Delsarte–Yudin and Cohn–Woo three-point bounds for 53 particles on the sphere S⁴ with the Riesz repulsion 1/r⁴

N = 53 classical particles lie on the unit sphere in ℝ⁵, and r is the chord between two. The energy E sums 1/r⁴ over all 1378 pairs, and E₀ is its minimum.

Bounds are rounded outwards (lower ones down, upper ones up). The percentages that pairs and triples leave or close come from the printed bounds.

With t = x·y = 1 − r²/2, a pair has f(t) = 1/(2 − 2t)². The zonal polynomials of S⁴ are P₁ = t, P₂ = (5t² − 1)/4, P₃ = (7t³ − 3t)/4, P₄ = (21t⁴ − 14t² + 1)/8, P₅ = (33t⁵ − 30t³ + 5t)/8, P₆ = (429t⁶ − 495t⁴ + 135t² − 5)/64, P₇ = (715t⁷ − 1001t⁵ + 385t³ − 35t)/64, … By the addition theorem, each structure factor S_k = 1 + (2/53) Σ_pairs P_k(t) is a sum of squares. For h = Σ c_k P_k,
E = 1404.5 c₀ − 26.5 h(1) + Σ_pairs (f − h) + 26.5 Σ_(k≥1) c_k S_k,
so E₀ ≥ 1404.5 c₀ − 26.5 h(1) if h ≤ f and c₁, c₂, … ≥ 0.

Where should h touch f? The uniform moments are ⟨t^j⟩ = 0, 1/5, 0, 3/35, 0, 1/21, 0, … If S₁ to S_m vanished, a particle's 52 partners would have Σ t^j = 53⟨t^j⟩ − 1 = −1, 48/5, −1, 124/35, −1, 32/21, −1, … up to j = m. Rule m, the Gauss or Radau quadrature for these sums, puts w partners at each root t of a polynomial. As f's derivatives are nonnegative, its Hermite interpolant there is an h ≤ f. Each has c_k ≥ 0, and proves E₀ ≥ 26.5 Σ w f. The last column is the rule's own 1 + Σ w P_(m+1)(t), which no real configuration can make negative. All entries are calculated from the unrounded t and w.
m | polynomial | t (w) | f(t) | lower bound | S_(m+1)
1 | 52t + 1 | −0.019 (52) | 0.2407 | 331 | −12
2 | (t + 1)(255t − 43) | −1 (8.36), 0.169 (43.64) | 0.06250, 0.3617 | 432 | −13
3 | 235t² + 20t − 43 | −0.472 (24.59), 0.387 (27.41) | 0.1153, 0.6660 | 558.9 | −4.5
4 | (t + 1)(301t² − 46t − 43) | −1 (2.3), −0.309 (28.09), 0.462 (21.61) | 0.06250, 0.1459, 0.8638 | 607.0 | −3.8
5 | 231t³ + 70t² − 79t − 10 | −0.702 (9.54), −0.119 (25.58), 0.518 (16.88) | 0.08628, 0.1997, 1.077 | 638.7 | −0.35
6 | (t + 1)(483t³ + 119t² − 161t − 17) | −1 (0.29), −0.667 (10.23), −0.101 (24.93), 0.522 (16.55) | 0.06250, 0.08996, 0.2062, 1.093 | 640.43 | 3.2
At m = 7, 63t⁴ + 420t³ + 98t² − 140t − 17 has a root outside (−1, 1). Rule 6 has S₈ = 3.3, S₉ = −1.6, S₁₀ = 0.34, S₁₁ = 1.4, S₁₂ = 1.3. Imposing S_k ≥ 0 up to k = 22 gives 641.90.

For an explicit h of degree 6, round the nodes to −1, −0.7, −0.7, −0.1, −0.1, 0.5, 0.5 (doubled where h is tangent). Calculated unrounded and shown to 5 decimals, f's divided differences are
order 0: 0.0625, 0.08651, 0.08651, 0.20661, 0.20661, 1, 1
order 1: 0.08002, 0.10177, 0.20018, 0.37566, 1.32231, 4
order 2: 0.07251, 0.16401, 0.29247, 1.57776, 4.46281
order 3: 0.10167, 0.21409, 1.07108, 4.80841
order 4: 0.12492, 0.71415, 3.11445
order 5: 0.39282, 2.00024
order 6: 1.07161
h = 0.0625 + 0.08002(t + 1) + 0.07251(t + 1)(t + 0.7) + 0.10167(t + 1)(t + 0.7)² + 0.12492(t + 1)(t + 0.7)²(t + 0.1) + 0.39282(t + 1)(t + 0.7)²(t + 0.1)² + 1.07161(t + 1)(t + 0.7)²(t + 0.1)²(t − 0.5)
= 0.24851 + 0.46879t + 0.58032t² + 1.02954t³ + 2.3036t⁴ + 2.64321t⁵ + 1.07161t⁶
= 0.61306 + 1.53936 P₁ + 2.08252 P₂ + 1.96141 P₃ + 1.3486 P₄ + 0.64078 P₅ + 0.15987 P₆.
Here f − h = (t + 1)(t + 0.7)²(t + 0.1)²(t − 0.5)² f⁽⁷⁾(ξ)/5040 ≥ 0, h(1) = 8.3456 and E₀ ≥ 639.8.

Could real particles follow rule 6? Call its shells A, B, C, D. The polynomials ℓ_a = Σ ℓ_ak P_k that are 1 on shell a and 0 on the others are −0.0309 − 0.2091 P₁ − 0.4327 P₂ − 1.2545 P₃, 0.2817 − 0.2001 P₁ + 2.0691 P₂ + 2.551 P₃, 0.3755 − 0.7126 P₁ − 2.8917 P₂ − 1.8036 P₃, 0.3737 + 1.1219 P₁ + 1.2553 P₂ + 0.5071 P₃. Sums of their products would be uniform averages, so a pair in shell c, at t, would carry 53 Σ ℓ_ak ℓ_bk P_k(t)/n_k − ℓ_a(1)δ_bc − ℓ_b(1)δ_ac triangles with the other sides a and b, where n_k = 1, 5, 14, 30 counts harmonics. The table uses the unrounded t and ℓ, and takes each triangle on one of its sides.
ab on c | Gram determinant | count
AA on A | −4 | 1.37
AB on A | −2.779 | −3.343
AC on A | −1.212 | 3.578
AD on A | −0.229 | −2.316
BB on A | −1.78 | 8.493
BC on A | −0.59 | −10.428
BD on A | −0.021 | 15.507
CC on A | −0.041 | 27.999
CD on A | −0.177 | 3.786
DD on A | −1.089 | −0.429
BB on B | −0.928 | −0.738
BC on B | 0.01 | 2.852
BD on B | 0.302 | 6.876
CC on B | 0.521 | 13.464
CD on B | 0.343 | 8.914
DD on B | −0.353 | 0.32
CC on C | 0.967 | 9.91
CD on C | 0.718 | 8.176
DD on C | 0.39 | 4.67
DD on D | 0.467 | 8.32
The count is negative for AB on A, AD on A, BC on A, DD on A and BB on B. The count is positive, although a negative determinant forbids the triangle, for AA on A, AC on A, BB on A, BD on A, CC on A, CD on A and DD on B.

For three distinct particles x, y, z let u = x·y, v = x·z, p = y·z − uv and q = (1 − u²)(1 − v²). The zonal polynomials of the azimuths about x become Q₀ = 1, Q₁ = p, Q₂ = (4p² − q)/3, Q₃ = 2p³ − pq, Q₄ = (16p⁴ − 12p²q + q²)/5, Q₅ = (16p⁵ − 16p³q + 3pq²)/3, … Averaged over triples, M_k[i, j] = 51⟨u^i v^j Q_k⟩ + ⟨u^(i+j) (1 − u²)^k⟩ is positive semidefinite, by the same addition theorem, and the Gram determinant requires q ≥ p². A semidefinite program adds this up to total degree D, and interval arithmetic verifies its bound.
D | moments | nearest shells t (w) with w > 0.06, uncertified | lower bound | seconds
12 | 101 | …, −0.44 (5.4), −0.27 (4.4), −0.05 (19.4), 0.53 (15.9), 0.61 (0.1) | 642.27 | 0.8
14 | 146 | …, −0.3 (9.4), −0.05 (16.2), 0.11 (2.1), 0.53 (15.3), 0.58 (0.5) | 643.12 | 3.6
16 | 203 | …, −0.4 (6.2), −0.14 (13.7), 0.05 (8.8), 0.27 (0.5), 0.53 (15.4) | 643.90 | 38

The best of 1000 numerical descents has, numerically, 18 kinds of site, with t from −0.952 to 0.648. Its verified energy gives 643.90 ≤ E₀ ≤ 649.74. Pairs alone leave 1.2% of the upper bound. Triples close 4.7% of that at D = 12, 15.6% at D = 14 and 25.5% at D = 16, leaving 0.90%.

At D = 14 the gain over pairs (uncertified) falls to 25% without M₁, 56% without M₂, 45% without M₃ and 74% without M₅. It stays above 95% without any one of q ≥ p², M₀ and M₄. These tests don't cover the other constraints. At D = 16, S₁ to S₁₀ are 0, 0, 0, 0.0017, 0.0014, 0.25, 3.2, 1.9, 0.19, 0.33 in the relaxed optimum (where 0 means under 10⁻⁴) and 1.3×10⁻⁶, 0.0053, 0.0041, 0.018, 0.011, 0.48, 3.0, 1.6, 0.25, 0.73 in the trial. On the trial, the certificate's slack comes from penalized triangles (39%), M₅ (18%), M₂ (15%), M₄ (11%), M₃ (8%), M₁ (6%) and smaller terms (3%). No pair's slack can exceed the gap, so interval bounds on it show that a ground state has every r ≥ 0.46.